Bounds on the spread of a 6a₁ hole in thioformaldehyde

Thioformaldehyde, H₂CS, is planar (yz), with C–S in that order along the twofold axis z. It has C–H = 1.10 Å, C–S = 1.61 Å and ∠HCS = 123°. Ĥ is the Coulomb Hamiltonian of 10 electrons (14 more are frozen) in 9 orbitals: 6a₁² 2b₂² 7a₁² 2b₁² 3b₂² of Hartree–Fock (RHF) in cc-pVDZ, and the 4 virtual combinations closest to the STO-3G space. Its rounded integrals define a finite-basis problem, not the continuum one. Energies are in eV, with totals counted from E(RHF) = −436.529 Eh. The Fock levels are 6a₁ −22.02 (38% on C), 2b₂ −17.22 (53% on C), 7a₁ −14.63 (64% on S), 2b₁ −11.29 (59% on S), 3b₂ −9.46 (91% on S), 3b₁ 4.04 (59% on C), 8a₁ 13.67 (42% on C), 4b₂ 16.75 (52% on H) and 9a₁ 16.93 (47% on C). Percentages are uncertified weights of orbitals on sets of like atoms and, below, of vectors in excitations i → a of the RHF determinant (only the largest are listed).

ψ is the lowest of 1408 ¹A₁ states (in C₂v). An electron is suddenly removed from 6a₁. Bound the probability F(t) that the ion is left less than t above ψ, from k Lanczos steps on the normalized hole state. Their diagonal and off-diagonal elements a_k and b_k are fixed by its first 2k energy moments (ψ comes from an untimed, verified diagonalization). Bounds are rounded outwards. Widths are taken from the printed bounds; other table entries, intermediate steps and diagnostics use unrounded values.

The 6a₁ spin orbital has occupation 0.9933, and its hole spreads over 2256 ²A₁ states with mean a₁ = 22.146, against Koopmans' 22.02. The variance, b₁² = 4.322², is 19% 7a₁ 2b₁ → 3b₁, 14% 6a₁ 2b₂ → 4b₂ and 9.4% 7a₁² → 8a₁. By Cantelli, F(14) ≤ 4.322²/(4.322² + 8.146²) ≈ 0.220 and F(38) ≥ 15.854²/(4.322² + 15.854²) ≈ 0.930.

With a₂ = 40.087 and b₂ = 12.221, the orthonormal polynomials at t = 26 are p₁ = 3.854/4.322 = 0.8917 and p₂ = (−14.087×0.8917 − 4.322)/12.221 = −1.3815. So a line at 26 can hold at most 1/(1 + 0.8917² + 1.3815²) ≈ 0.271. It does so when the Lanczos matrix is extended to 3×3 with the diagonal element 26 − 12.221×0.8917/(−1.3815) ≈ 33.9, which gives the rounded weights 0.7149 at 20.1, 0.2700 at 26 and 0.0150 at 50. By the Chebyshev–Markov–Stieltjes inequalities, its weight below t, without and with that line, encloses the true one: F(26) is in [0.714, 0.986]. No gap is needed.

The chain goes on with (a, b) = (47.6, 18.0), (59.1, 22.1), …, and 32 steps take 170 ms. The table bounds F(t), and its last row the most that any cell of a fine partition of the energy axis can hold:
t | k = 1 | k = 2 | k = 4 | k = 8 | k = 16 | k = 32
14 | [0, 0.220] | [0, 0.056] | [0, 0.009] | [0, 0.002] | [0, 0.001] | [0, 0.001]
18 | [0, 0.521] | [0, 0.262] | [0, 0.100] | [0, 0.060] | [0, 0.023] | [0.001, 0.002]
20 | [0, 0.803] | [0, 0.685] | [0, 0.596] | [0, 0.574] | [0.001, 0.516] | [0.140, 0.146]
22 | [0, 0.999] | [0.060, 0.976] | [0.295, 0.934] | [0.360, 0.917] | [0.484, 0.877] | [0.743, 0.750]
24 | [0.155, 1] | [0.488, 0.982] | [0.657, 0.956] | [0.697, 0.944] | [0.742, 0.931] | [0.843, 0.907]
26 | [0.442, 1] | [0.714, 0.986] | [0.773, 0.973] | [0.814, 0.959] | [0.854, 0.946] | [0.897, 0.929]
30 | [0.767, 1] | [0.861, 0.992] | [0.871, 0.988] | [0.897, 0.982] | [0.918, 0.970] | [0.936, 0.951]
38 | [0.930, 1] | [0.934, 1] | [0.957, 0.996] | [0.966, 0.993] | [0.974, 0.990] | [0.980, 0.987]
any one line | ≤ 1 | ≤ 0.97 | ≤ 0.90 | ≤ 0.81 | ≤ 0.70 | ≤ 0.61

Diagonalization (uncertified) finds the main lines 0.14 at 19.29 (79% 7a₁ 2b₁ → 3b₁), 0.60 at 20.75 (58% 6a₁ hole), 0.15 at 23.58 (58% 7a₁ 2b₁ → 3b₁) and 0.021 at 26.32 (52% 2b₁² → 8a₁). The widest interval left, at t = 24, is 0.42 eV from the line at 23.58. By k = 32, at least 39% of the 6a₁ hole is provably outside its strongest line.

For each hole, the same bounds on F at a window's two ends bound the weight in it:
hole | occupation | a₁ | b₁ | k | heaviest Ritz line | window | weight in it
6a₁ | 0.993 | 22.15 | 4.32 | 32 | 0.605 at 20.75 | 19 to 23 | [0.742, 0.769]
2b₂ | 0.990 | 17.32 | 5.20 | 32 | 0.751 at 15.64 | 14 to 18 | [0.782, 0.917]
7a₁ | 0.989 | 15.05 | 4.59 | 32 | 0.961 at 14.19 | 12 to 16 | [0.960, 0.961]
2b₁ | 0.964 | 12.10 | 3.33 | 32 | 0.970 at 11.63 | 10 to 14 | [0.969, 0.970]
3b₂ | 0.997 | 9.70 | 3.77 | 32 | 0.954 at 8.97 | 7 to 11 | [0.953, 0.954]